A ground-state bootstrap for a spin-½ chain with XXX, XX and Z terms

Each site n ∈ ℤ has a spin ½, with Pauli matrices Xₙ, Yₙ, Zₙ, and

H = Σₙ [−XₙXₙ₊₁Xₙ₊₂ + 0.5 XₙXₙ₊₁ + 1.5 Zₙ].

Without a trial state, bound ⟨XₙXₙ₊₁Xₙ₊₂⟩ and the energy per site, e, in every translation-invariant ground state.

Bounds are rounded outwards (lower ones down, upper ones up). Widths and percentages come from the printed bounds.

A ground state is stationary and no local operator A can lower its energy, so ⟨[H, A]⟩ = 0 and ⟨A†[H, A]⟩ ≥ 0. Here

[H, Xₙ] = 2i(1.5Yₙ),
[H, Yₙ] = 2i(−1.5Xₙ + 0.5Xₙ₋₁Zₙ + 0.5ZₙXₙ₊₁ − Xₙ₋₂Xₙ₋₁Zₙ − Xₙ₋₁ZₙXₙ₊₁ − ZₙXₙ₊₁Xₙ₊₂),
[H, Zₙ] = 2i(−0.5Xₙ₋₁Yₙ − 0.5YₙXₙ₊₁ + Xₙ₋₂Xₙ₋₁Yₙ + Xₙ₋₁YₙXₙ₊₁ + YₙXₙ₊₁Xₙ₊₂).

A semidefinite program over locally translation-invariant density matrices on four spins gives only ⟨XₙXₙ₊₁Xₙ₊₂⟩ ≥ −1. Each line adds one equation, or the real part of one inequality, rescaled and with its strings translated to the origin. It was picked for its gain and brevity, from up to 12 violated ones tried at that step. Its value at the previous optimum and the program's new bound follow.
- A = Z₁X₂ − iZ₁Y₂: ⟨3Z₁ + 2X₁X₂ − 5X₁X₂X₃ + X₁X₂Z₃ − 2X₁X₂X₃Z₄⟩ ≤ −3 (was 5.00), and now ⟨XₙXₙ₊₁Xₙ₊₂⟩ ≥ −0.079.
- A = Z₁ − 2X₂ + 2iY₂: ⟨12Z₁ + 5X₁X₂ − 3Z₁X₂ − 15X₁X₂X₃ + X₁Y₂Y₃ + Z₁Z₂X₃ − 2X₁X₂Y₃Y₄ − 2Z₁Z₂X₃X₄⟩ ≤ −12 (was −7.30), and now ⟨XₙXₙ₊₁Xₙ₊₂⟩ ≥ −0.029.
- A = X₁Y₂X₃: ⟨2Z₁ − X₁Z₂ − Z₁X₂ + 3X₁X₂X₃ − 3X₁Y₂Y₃ − 3Y₁Y₂X₃ + 2X₁Z₂X₄ + 2X₁Z₃X₄⟩ = 0 (was −1.69), and now ⟨XₙXₙ₊₁Xₙ₊₂⟩ ≥ 0.012.
- A = 2X₁ − 2iY₁ − Z₁: ⟨7X₁ + 12Z₁ − 3X₁X₂ + X₁Z₂ + Z₁X₂ − 4X₁X₃ − 15X₁X₂X₃ − 2X₁X₂Z₃ − 2X₁Z₂X₃ − 2Z₁X₂X₃⟩ ≤ −12 (was −11.12), and now ⟨XₙXₙ₊₁Xₙ₊₂⟩ ≥ 0.030.

Starting afresh from ⟨XₙXₙ₊₁Xₙ₊₂⟩ ≤ 1:
- A = 2X₁ − iY₁: ⟨15Z₁ + 2X₁X₂ − 6X₁X₂X₃⟩ ≤ −12 (was −6.00), and now ⟨XₙXₙ₊₁Xₙ₊₂⟩ ≤ 0.795.
- A = X₁Y₂X₃: ⟨2Z₁ − X₁Z₂ − Z₁X₂ + 3X₁X₂X₃ − 3X₁Y₂Y₃ − 3Y₁Y₂X₃ + 2X₁Z₂X₄ + 2X₁Z₃X₄⟩ = 0 (was 1.45), and now ⟨XₙXₙ₊₁Xₙ₊₂⟩ ≤ 0.739.
- A = Z₁Y₂: ⟨3Z₁X₂ + X₁Y₂Y₃ − Z₁Z₂X₃ − 2X₁X₂Y₃Y₄ + 2Z₁Z₂X₃X₄⟩ = 0 (was 0.57), and now ⟨XₙXₙ₊₁Xₙ₊₂⟩ ≤ 0.720.
- A = Y₁Z₂: ⟨3X₁Z₂ − X₁Z₂Z₃ + Y₁Y₂X₃ + 2X₁X₂Z₃Z₄ − 2Y₁Y₂X₃X₄⟩ = 0 (was 0.41), and now ⟨XₙXₙ₊₁Xₙ₊₂⟩ ≤ 0.716.

Starting afresh from e ≤ 1.842:
- A = Y₂ + 2iZ₂ − 2X₁Y₂: ⟨44X₁ − 27Z₁ − 42X₁X₂ + 12X₁Z₂ − 24X₁X₃ + 58X₁X₂X₃ + 16X₁X₃X₄ − 8X₁X₂X₃X₄⟩ ≥ 8 (was −149.93), and now e ≤ 1.014.
- A = 2X₁X₂ − iY₁X₂: ⟨15Z₁ + X₁X₂ + 6Z₁Z₂ − 3X₁X₂X₃⟩ ≤ −6 (was 13.89), and now e ≤ 0.001.
- A = 2X₁ − 2iY₁ + iY₁Z₂: ⟨15Z₁ + 10X₁X₂ − 12Z₁Z₂ − 28X₁X₂X₃ − 4X₁X₂Z₃ + 8X₁X₂X₃Z₄⟩ ≤ −24 (was 11.99), and now e ≤ −0.930.

The state may be averaged over complex conjugation and over the Pauli strings that commute with H, which settles many equations. With the remaining ones that fit the window (for single strings A within it), and the inequalities of all A on k adjacent spins, the bounds are as follows. Widths are those of e, relative to the estimate |e| ≈ 1.68059 from the trial state below.

spins | k | equations | ⟨XₙXₙ₊₁Xₙ₊₂⟩ | e | width / |e| | time
3 | 1 | 1 | −0.022 to 0.898 | −1.858 to −1.333 | 31% | 0.05 s
4 | 2 | 6 | 0.090 to 0.656 | −1.722 to −1.499 | 13% | 0.1 s
5 | 3 | 32 | 0.219 to 0.512 | −1.7000 to −1.623 | 4.6% | 1 s
6 | 3 | 144 | 0.241 to 0.460 | −1.7000 to −1.629 | 4.2% | 30 s

A matrix-product state of bond dimension 32 has ⟨XₙXₙ₊₁Xₙ₊₂⟩ = 0.3068 and proves e ≤ −1.68059. On five spins:

conditions | ⟨XₙXₙ₊₁Xₙ₊₂⟩
equations only | −0.797 to 0.802
equations, k = 1 | 0.094 to 0.683
equations, k = 2 | 0.135 to 0.610
equations, k = 3 | 0.219 to 0.512
e ≤ −1.68059 only | 0.227 to 0.561
equations, k = 3, e ≤ −1.68059 | 0.274 to 0.458

On five spins positivity alone gives e ≥ −1.7025, and commutators raise that to −1.7000, closing about 11% of its gap to −1.68059. Without a trial state, the best bounds are 0.241 ≤ ⟨XₙXₙ₊₁Xₙ₊₂⟩ ≤ 0.460 and −1.7000 ≤ e ≤ −1.629. They come from the first table's row for six spins. The programs' certificates are not printed.